Closing an energy window from both sides: the valence electrons of MgN⁻ at 3.60 Å

MgN⁻, with its nuclei 3.60 Å apart along z. We keep 8 electrons in 8 localized ROHF/cc-pVDZ orbitals of the triplet, and freeze the other 12. Filled in the mean field: 1 = s(N), 2 = px(N), 3 = s(Mg). Half filled: 4 = pz(N), 5 = py(N). Empty: 6 = py(Mg), 7 = px(Mg), 8 = pz(Mg).

H = Σ h_pq E_pq + ½ Σ (pq|rs)(E_pq E_rs − δ_qr E_ps), where E_pq = a_p†a_q + b_p†b_q, and a and b annihilate up and down electrons. Our bounds are for this finite model, defined by these rounded integrals, with h_pq = h_qp, (pq|rs) = (qp|rs) = (rs|pq) and all others zero. Repulsion integrals under 4 were replaced by their mean field. All energies are in millihartree.
h11 = −3674, h22 = −3014, h33 = −1188, h44 = −3074, h55 = −3137, h66 = −1074, h77 = −1135, h88 = −1342, h13 = −15, h14 = −13, h18 = 172, h27 = 372, h34 = 105, h38 = −179, h48 = −388, h56 = 140
(11|11) = 659, (11|22) = 598, (11|33) = 133, (11|44) = 607, (11|55) = 627, (11|66) = 139, (11|77) = 155, (11|88) = 202, (22|22) = 586, (22|33) = 134, (22|44) = 536, (22|55) = 553, (22|66) = 139, (22|77) = 155, (22|88) = 195, (33|33) = 274, (33|44) = 139, (33|55) = 131, (33|66) = 250, (33|77) = 247, (33|88) = 243, (44|44) = 604, (44|55) = 561, (44|66) = 143, (44|77) = 157, (44|88) = 207, (55|55) = 644, (55|66) = 138, (55|77) = 151, (55|88) = 196, (66|66) = 254, (66|77) = 223, (66|88) = 224, (77|77) = 249, (77|88) = 224, (88|88) = 257
(12|12) = 121, (14|14) = 123, (15|15) = 128, (17|17) = 5, (18|18) = 11, (24|24) = 29, (25|25) = 30, (27|27) = 19, (28|28) = 4, (36|36) = 55, (37|37) = 54, (38|38) = 47, (45|45) = 31, (48|48) = 29, (67|67) = 14, (68|68) = 16, (78|78) = 15
(11|14) = 6, (11|18) = −42, (11|27) = −90, (11|34) = −19, (11|38) = 31, (11|48) = 100, (11|56) = −35, (22|14) = 7, (22|18) = −36, (22|27) = −87, (22|34) = −17, (22|38) = 30, (22|48) = 83, (22|56) = −30, (33|14) = −15, (33|27) = 15, (33|34) = 6, (33|38) = −7, (33|48) = −20, (33|56) = 5, (44|14) = 13, (44|18) = −33, (44|27) = −77, (44|34) = −20, (44|38) = 33, (44|48) = 96, (44|56) = −30, (55|14) = 9, (55|18) = −38, (55|27) = −81, (55|34) = −18, (55|38) = 30, (55|48) = 90, (55|56) = −37, (66|14) = −14, (66|27) = 11, (66|38) = 8, (66|48) = −16, (66|56) = 5, (77|14) = −13, (77|27) = 12, (77|38) = 8, (77|48) = −12, (88|14) = −25, (88|18) = −4, (88|38) = 19, (88|48) = −10
(12|17) = −24, (12|28) = −7, (12|37) = 4, (12|78) = 6, (14|18) = 27, (14|27) = −5, (14|38) = −7, (15|16) = −9, (15|36) = 4, (15|58) = −9, (15|68) = 5, (18|27) = 7, (18|48) = −11, (23|37) = 7, (24|28) = 6, (24|47) = −5, (25|57) = −6, (27|48) = −19, (27|56) = 6, (34|38) = −9, (36|68) = 8, (37|78) = 7, (45|58) = 7, (48|56) = −8

We want a narrow window on the energy E of the lowest triplet. Is the lower bound or the trial state more at fault? The variational 2-RDM (two-electron reduced density matrix) lower bound, or bootstrap, is a semidefinite program. Its unknowns are the one- and two-body moments (expectation values), and it minimizes ⟨H⟩ under conditions that the true state meets. The moments that it finds, the minimizer, need not be those of any state. They can be taken real, and averaged over spin rotations and the changes of orbitals' signs that leave H unchanged. For an open shell, averaging over rotations makes the program smaller but the bound weaker. We start with the sum rules ⟨N⟩ = 8, ⟨E_pq N⟩ = 8⟨E_pq⟩ and ⟨S²⟩ = 2, and with ⟨O†O⟩ ≥ 0 for every O that removes two electrons (the P condition), adds two (Q) or moves one (G). At each step we try further conditions, going on to larger ones, up to a limit, if none gains much. We shortlist them by their results, and from that list keep the cheapest that gains at least two thirds as much as the best. We then try some larger trial states, and take the smallest that would gain more than that condition did. As if full CI were out of reach, we allow at most 1999 coefficients.

For orbital 1, say, n1 = E11, m1 = 2 − n1, q1 = n1 − 1, S1 is its spin, and z1, s1 and d1 project on zero, single and double occupation. A configuration lists the number of electrons in each orbital. The upper bound comes from a cheap configuration-interaction (CI) trial state, here CI in the configurations 21221000, 21021200, 21021020, 21211001, 21021002 and 20221010, at −11857.375. Its main configurations, with their weights rounded down, are 21221000 89.5%, 21211001 4.0%, 21021200 2.5%, 21021020 2.2%, 20221010 0.86%, 21021002 0.80%. We start from the minimizer's likeliest configuration, and add others, now and later, in order of their gains in perturbation theory. Numbers are computed in floating point unless they are called proved. Proved bounds are rounded outwards. Unproved energies and gains can be off by 1 in their last digit, as we round them so that they add up. Working uses the printed numbers, an expectation value given without working uses the unrounded moments, and a 0 may be a small number rounded.

Step 1. P, Q and G give −11908.160, which leaves a gap of 50.785. We show a few of the moments, rounded, in units of 10⁻⁴. We mostly pick ones that differ a lot from the trial state's, or that a test below depends on.
moment | meaning | trial state | minimizer
q4 | excess electrons in pz(N) | 9599 | 3838
s4 | pz(N) singly occupied | 401 | 5756
m3n6 | holes in s(Mg) times electrons in py(Mg) | 1037 | 2474
m3n8 | holes in s(Mg) times electrons in pz(Mg) | 321 | 1850
S5·S6 | spin correlation of py(N) and py(Mg) | 0 | −1814
E72 | an electron from px(N) to px(Mg) | −881 | 147
E84 | an electron from pz(N) to pz(Mg) | −2122 | −409
Against the trial state, the minimizer changes the terms of H that move no electrons by +27.48. Among the others, it saves most on moving an electron from px(N) to px(Mg) (−22.22), then an electron from pz(N) to pz(Mg) (−10.34), then two electrons from px(N) and pz(N) to px(Mg) and pz(Mg) (−8.40).

Erdahl's T1 condition is ⟨O†O + OO†⟩ ≥ 0 for any sum O of products of three annihilators. The three-body terms cancel. T2 is like T1, but for products of a creator followed by two annihilators. The negative eigenvalues of the whole T1 matrix, over spin orbitals, add up to −8927 in those units, with most weight on products of the orbitals 256 (9%), 227 (8%), 556 (7%) and 367 (7%). Those of T2 add up to −39802, led by 8†48 (5%), 8†58 (4%), 7†27 (3%) and 6†56 (3%).

To find the numbered tests, we scan thousands of simple inequalities at the minimizer, and pick a few that it breaks, favouring short ones with a large estimated gain.

(1) An odd number of electrons in s(Mg), py(Mg), px(Mg) and pz(Mg) leaves a net spin. With Y = m3 − n6 − n7 − n8 + 1 and T = S3 − S6 − S7 + S8, Y + 2Tz is odd, so its square is at least 1, and averaging over rotations gives 3Y² + 4T² ≥ 3.
⟨Y²⟩ = ⟨1 + 3 m3 − n6 − n7 − n8 + 2 z3 + 2 d6 + 2 d7 + 2 d8 − 2 m3n6 − 2 m3n7 − 2 m3n8 + 2 n6n7 + 2 n6n8 + 2 n7n8⟩ = 10000 + 3(2399) − 2950 − 1902 − 1383 + 2(1114) + 2(427) + 2(514) + 2(507) − 2(2474) − 2(2279) − 2(1850) + 2(369) + 2(349) + 2(396) = 5108
⟨T²⟩ = ⟨¾ s3 + ¾ s6 + ¾ s7 + ¾ s8 − 2 S3·S6 − 2 S3·S7 + 2 S3·S8 + 2 S6·S7 − 2 S6·S8 − 2 S7·S8⟩ = ¾(171) + ¾(2096) + ¾(874) + ¾(370) − 2(161) − 2(104) + 2(−47) + 2(83) − 2(68) − 2(85) ≈ 1869
⟨3Y² + 4T² − 3⟩ = 3(5108) + 4(1869) − 30000 = −7200, which is impossible. The trial state gives 0.

(2) X = n6 + n7 + n8 − m3, the electrons in s(Mg), py(Mg), px(Mg) and pz(Mg) less 2, takes integer values, so X² ≥ X.
⟨X⟩ = ⟨n6 + n7 + n8 − m3⟩ = 2950 + 1902 + 1383 − 2399 = 3836
⟨X²⟩ = ⟨m3 + n6 + n7 + n8 + 2 z3 + 2 d6 + 2 d7 + 2 d8 − 2 m3n6 − 2 m3n7 − 2 m3n8 + 2 n6n7 + 2 n6n8 + 2 n7n8⟩ = 2399 + 2950 + 1902 + 1383 + 2(1114) + 2(427) + 2(514) + 2(507) − 2(2474) − 2(2279) − 2(1850) + 2(369) + 2(349) + 2(396) = 2780
⟨½X(X − 1)⟩ = ½(2780) − ½(3836) = −528, which is impossible. The trial state gives 0.

Braces limit O to some orbitals. Three sets in braces give the orbitals for each of O's three factors. Doublet or quartet limits O to that spin. We can ask that a few orbitals have a positive reduced density matrix, with only the electron numbers and spins that the other orbitals can complete. Its higher moments are new unknowns, shared with any other condition on those orbitals.
A condition's cost is its number of Lagrange multipliers: one for an equation or inequality, and r(r + 1)/2 for each spin block with r rows, which makes 6304 for P, Q and G. Its least eigenvalue is that of its matrix at the current minimizer, in the moments' units, with a row for each distinct product of operators. Its gain is the rise in the bound when we add it and solve again. A density matrix has a row for each allowed state. Higher moments are chosen to make the least eigenvalue as large as possible, even where kept conditions share them.
To search for good orbitals for a type of condition, we estimate the gains of many choices, solve with up to three of the most promising, and list the best. Other candidates may just take the orbitals of a numbered test. In all we solve with 10 conditions, and list 6.
condition | cost | least eigenvalue | gain
(1) alone | 1 | – | 2.225
(2) alone | 1 | – | 1.582
quartet T1 on {1,3,4,5,8} | 55 | −97 | 0.117
T2 on {3,4,8}†{3}{6,7} | 99 | −192 | 0.959
doublet T1 on {2,5}{6,7}{2,5,7} | 105 | −426 | 0.648
density matrix of {4,5,8} | 105 | −24 | 1.545
We keep (1) alone, and the gap falls to 48.560.

We can also lower the upper bound. The trial state has 8 coefficients, one for each spin-adapted configuration, and we try some with more.
trial state | coefficients | fall in energy
the same CI with 21201002 and 20211011 added | 12 | 5.651
the same CI with 21201002, 20211011, 21011021 and 11221001 added | 18 | 7.501
the same CI with 21201002, 20211011, 21011021, 11221001, 21011201, 22021010, 11211002 and 21210101 added | 28 | 10.257
CISDT (up to three electrons moved from 21221000) | 1172 | 12.360
We move to the same CI with 21201002 and 20211011 added, at −11863.026, and the gap falls to 42.909.

Step 2.
moment | meaning | trial state | minimizer
q2 | excess electrons in px(N) | −85 | 1167
q4 | excess electrons in pz(N) | 9059 | 3999
s4 | pz(N) singly occupied | 815 | 5552
S5·S6 | spin correlation of py(N) and py(Mg) | 0 | −1477
E72 | an electron from px(N) to px(Mg) | −841 | 163

The negative eigenvalues of T1 add up to −9658, led by 348 (7%), 227 (7%), 256 (6%) and 556 (5%). Those of T2 add up to −36905, led by 6†56 (4%), 7†27 (3%), 8†48 (3%) and 3†23 (3%).

(3) An odd number of electrons in px(Mg) leaves a net spin. With Y = 2 q2 + n7 − 1 and T = 2 S1 − S7, Y + 2Tz is odd, so 3Y² + 4T² ≥ 3.
⟨Y²⟩ = ⟨5 − 4 q2 − n7 − 4 s2 + 2 d7 + 4 q2n7⟩ = 50000 − 4(1167) − 1838 − 4(8626) + 2(491) + 4(−776) = 6868
⟨T²⟩ = ⟨3 s1 + ¾ s7 − 4 S1·S7⟩ = 3(16) + ¾(857) − 4(0) ≈ 691
⟨3Y² + 4T² − 3⟩ = 3(6868) + 4(691) − 30000 = −6632, which is impossible. The trial state gives 1015.

(4) The spin of py(N) can couple to py(Mg) only while that holds one electron, and S5·S6 is −¾ in a singlet and ¼ in a triplet. So S5·S6 ≥ −¾ s6.
⟨¾ s6 + S5·S6⟩ = ¾(1479) + (−1477) ≈ −368, which is impossible. The trial state gives 0.

We solve with 10 conditions, and list 8.
condition | cost | least eigenvalue | gain
(2) alone | 1 | – | 0.385
density matrix of {5,6} | 15 | −63 | 0.156
(4) for every choice of orbitals | 56 | – | 0.152
doublet T1 on {2}{2,5,7}{4,6,7,8} | 190 | −363 | 0.857
density matrices of {2,3,7} and {3,4,8} | 210 | −22 | 2.689
(3) for every choice of orbitals | 336 | – | 0.270
T1 on {2,4,5}{2,4,5}{5,6,7,8} | 616 | −350 | 1.715
T2 on {2,5,6,7}†{2,5}{6,7} | 664 | −603 | 0.758
We keep the density matrices of {2,3,7} and {3,4,8}, and the gap falls to 40.220.

trial state | coefficients | fall in energy
the same CI with 21011021 and 21011201 added | 18 | 2.188
CISD (up to two electrons moved from 21221000) | 352 | 3.429
CI with at most two singly occupied orbitals | 560 | −8.597
multireference CISD (up to two electrons moved from 21221000 or 21211001) | 742 | 6.474
We move to CISD (up to two electrons moved from 21221000), at −11866.455, and the gap falls to 36.791.

Step 3.
moment | meaning | trial state | minimizer
q4 | excess electrons in pz(N) | 8890 | 3679
q5 | excess electrons in py(N) | −4 | 1636
s4 | pz(N) singly occupied | 963 | 5918
m3q5 | holes in s(Mg) times excess electrons in py(N) | 2 | −810
E72 | an electron from px(N) to px(Mg) | −750 | −138
Against the trial state, the minimizer changes the terms of H that move no electrons by +23.09. Among the others, it saves most on moving an electron from px(N) to px(Mg) (−21.25), then an electron from py(N) to py(Mg) (−8.84), then an electron from pz(N) to pz(Mg) (−7.88).

The negative eigenvalues of T1 add up to −8635, led by 367 (8%), 256 (8%), 456 (7%) and 556 (7%). Those of T2 add up to −35143, led by 6†56 (4%), 5†36 (3%), 2†37 (3%) and 3†55 (3%).

(5) X = q4 + q5, the electrons in pz(N) and py(N) less 2, takes integer values, so X² ≥ X.
⟨X⟩ = ⟨q4 + q5⟩ = 3679 + 1636 = 5315
⟨X²⟩ = ⟨2 − s4 − s5 + 2 q4q5⟩ = 20000 − 5918 − 8356 + 2(−574) = 4578
⟨½X(X − 1)⟩ = ½(4578) − ½(5315) = −368.5, which is impossible. The trial state gives 80.

(6) An orbital that is empty or doubly occupied acts as a spin ½ (Anderson's pseudospin), which adding a pair flips. W = ¼[(n3 − 1)(n5 − 1) − (E35² + E53²)] is a product of the pseudospins of s(Mg) and py(N). It is ¼ or −¾ if neither is singly occupied, and otherwise 0. So W ≤ ¼(1 − s5).
⟨¼(1 − s5) − W⟩ = ⟨¼ − ¼ q5 − ¼ s5 + ¼ m3q5 + ½ E53²⟩ = 2500 − ¼(1636) − ¼(8356) + ¼(−810) + ½(−20) = −210.5, which is impossible. The trial state gives 4.6.

We solve with 10 conditions, and list 8.
condition | cost | least eigenvalue | gain
(6) alone | 1 | – | 0.198
density matrix of {4,5} | 15 | −46 | 0.170
(6) for every choice of orbitals | 56 | – | 0.198
T2 on {2,3,4,6,7,8}†{5}{5,6} | 192 | −512 | 0.853
density matrices of {2,3,5}, {3,4,5}, {3,5,6} and {3,5,8} | 420 | −28 | 1.427
T1 on {2,4,5}{2,4,5}{5,6,7,8} | 616 | −396 | 1.807
quartet T1 on {1,2,3,4,6,7,8} | 630 | −110 | 0.102
T1 on {2,5}{4,5,6,7}{4,5,7,8} | 997 | −349 | 2.191
We keep T1 on {2,4,5}{2,4,5}{5,6,7,8}, and the gap falls to 34.984.

trial state | coefficients | fall in energy
the same CI with 21011021, 21011201 and 20201012 added | 359 | 2.765
the same CI with 21011021, 21011201, 20201012, 21001202, 21001022, 20021210, 20011211 and 20111012 added | 368 | 3.622
multireference CISD (up to two electrons moved from 21221000, 21211001 or 21021200) | 938 | 3.672
CI with at most four singly occupied orbitals | 1820 | 4.097
We move to the same CI with 21011021, 21011201 and 20201012 added, at −11869.220, and the gap falls to 32.219.

Step 4.
moment | meaning | trial state | minimizer
q4 | excess electrons in pz(N) | 8457 | 3829
q5 | excess electrons in py(N) | −4 | 1617
s4 | pz(N) singly occupied | 1359 | 5785
E72 | an electron from px(N) to px(Mg) | −813 | −199
E83² | a pair from s(Mg) to pz(Mg) | −1430 | −2655

The negative eigenvalues of T1 add up to −5993, led by 367 (13%), 357 (7%), 456 (6%) and 356 (5%). Those of T2 add up to −27472, led by 3†23 (4%), 2†37 (3%), 7†27 (3%) and 3†34 (3%).

(7) X = m1 + q2 + q4 + q5 takes integer values, so X² ≥ X.
⟨X⟩ = ⟨m1 + q2 + q4 + q5⟩ = 55 + 827 + 3829 + 1617 = 6328
⟨X²⟩ = ⟨3 + m1 + 2 z1 − s2 − s4 − s5 + 2 m1q2 + 2 m1q4 + 2 m1q5 + 2 q2q4 + 2 q2q5 + 2 q4q5⟩ = 30000 + 55 + 2(19) − 8878 − 5785 − 8366 + 2(26) + 2(35) + 2(24) + 2(−120) + 2(−114) + 2(−564) = 5638
⟨½X(X − 1)⟩ = ½(5638) − ½(6328) = −345, which is impossible. The trial state gives 183. Mixing in 345/528 ≈ 65% of the trial state would repair it, so alone it can close at most that much of the gap.

We solve with 10 conditions, and list 7.
condition | cost | least eigenvalue | gain
(7) alone | 1 | – | 0.713
doublet T1 on {2,7}{5,6}{3,4,8} | 300 | −322 | 1.290
density matrices of {1,4,8}, {1,5,8} and {3,7,8} | 315 | −6.4 | 0.741
quartet T1 on {2,3,4,5,6,7,8} | 630 | −110 | 0.088
density matrix of {3,6,7,8} | 943 | −4.1 | 6.286
density matrix of {1,2,4,5} | 943 | −2.9 | 2.161
T1 on {2,5}{4,5,6,7}{4,5,7,8} | 997 | −106 | 0.541
We keep the density matrix of {3,6,7,8}, and the gap falls to 25.933.

trial state | coefficients | fall in energy
the same CI with 21001022, 21001202 and 20011211 added | 364 | 0.689
the same CI with 21001022, 21001202, 20011211, 20021210, 20111012, 22011011, 11021201 and 21200102 added | 375 | 0.991
multireference CISD (up to two electrons moved from 21221000 or 21211001) | 742 | 0.280
CI with at most four singly occupied orbitals | 1820 | 1.332
The condition gained more, so the trial state stays.

Step 5. The unit is now 10⁻³.
moment | meaning | trial state | minimizer
q4 | excess electrons in pz(N) | 846 | 361
q5 | excess electrons in py(N) | 0 | 195
s4 | pz(N) singly occupied | 136 | 591
m3q5 | holes in s(Mg) times excess electrons in py(N) | 0 | −49
E72 | an electron from px(N) to px(Mg) | −81 | −27
Against the trial state, the minimizer changes the terms of H that move no electrons by +35.30. Among the others, it saves most on moving an electron from px(N) to px(Mg) (−30.15), then an electron from pz(N) to pz(Mg) (−11.73).

The negative eigenvalues of T1 add up to −563, led by 367 (12%), 236 (9%), 238 (6%) and 456 (5%). Those of T2 add up to −1631, led by 3†23 (7%), 3†34 (5%), 3†55 (4%) and 2†37 (3%).

(8) This tests a diagonal element of T2 on s(Mg) and py(N), with u = E35a5, writing (u,v) for ⟨u†v + vu†⟩.
(u,u) = ⟨½ − ½ q5 − ½ s5 + ½ m3q5⟩ = 500 − ½(195) − ½(801) + ½(−49) = −22.5, which is impossible. The trial state gives 0.7.

We solve with 19 conditions, and list 9. From a long list like this one we also drop some at random, but never the best of all.
condition | cost | least eigenvalue | gain
T2 on {3}†{5}{5} | 1 | −22 | 0.099
(8) for every choice of orbitals | 56 | – | 0.099
doublet T1 on {2,5,7}{2,6,7}{3,4,8} | 903 | −22 | 1.443
density matrix of {1,2,4,5} | 943 | −0.17 | 0.192
density matrix of {2,3,4,7} | 943 | −0.85 | 1.174
T1 on {2,5,7}{3,4,8}{2,5,6,7} | 1206 | −22 | 1.621
quartet T1 | 1596 | −18 | 0.390
density matrices of {2,3,4,7} and {3,4,5,6} | 1886 | −0.85 | 2.450
T1 on {2,3,4,5,6,7,8} | 6958 | −31 | 2.104
The last addition has cut the gain of the density matrix of {1,2,4,5} from 2.161 to 0.192. We keep the density matrices of {2,3,4,7} and {3,4,5,6}, and the gap falls to 23.483.

trial state | coefficients | fall in energy
multireference CISD (up to two electrons moved from 21221000 or 21211001) | 742 | 0.280
multireference CISD (up to two electrons moved from 21221000, 21211001 or 21021200) | 938 | 0.907
CISDT (up to three electrons moved from 21221000) | 1172 | 0.515
CI with at most four singly occupied orbitals | 1820 | 1.332
The condition gained more, so the trial state stays.

We stop here, at our limit of five steps.

T2′ extends T2 by letting each of its two squares add its own single annihilators, on any of the same orbitals, to O.
These five additions cost 3656. Leaving out each addition in turn would lose 0.000, 3.153, 1.977, 6.187 and 2.450. So (1) could now be dropped. For comparison, with the last trial state, P, Q and G would leave 34.171 with all of T1 at a cost of 15792, or 23.922 with all of T2′ at a cost of 164856.

For the member of the multiplet with Sz = S, which S₊ annihilates, instead of the average over rotations, P, Q and G alone would cost 18200 and leave an energy gap of 28.892.

For the conditions that we kept, the Lagrange multipliers write H as a constant plus terms with nonnegative expectation values (a sum-of-squares certificate, too long to print). Rounding them and the trial state, checking in exact arithmetic and rounding the result outwards proves −11892.703 ≤ E ≤ −11869.220.
Evaluating the certificate in the trial state shows where the remaining gap is, rounded so as to add up: 1.306 in P, 1.429 in Q, 15.278 in G, 1.022 in the density matrices of {2,3,7} and {3,4,8}, 1.385 in T1 on {2,4,5}{2,4,5}{5,6,7,8}, 1.537 in the density matrix of {3,6,7,8} and 1.526 in the density matrices of {2,3,4,7} and {3,4,5,6}. The other condition has under 0.001. Full CI, which is affordable here, gives −11870.566, so 1.346 of the gap is the trial state's own error.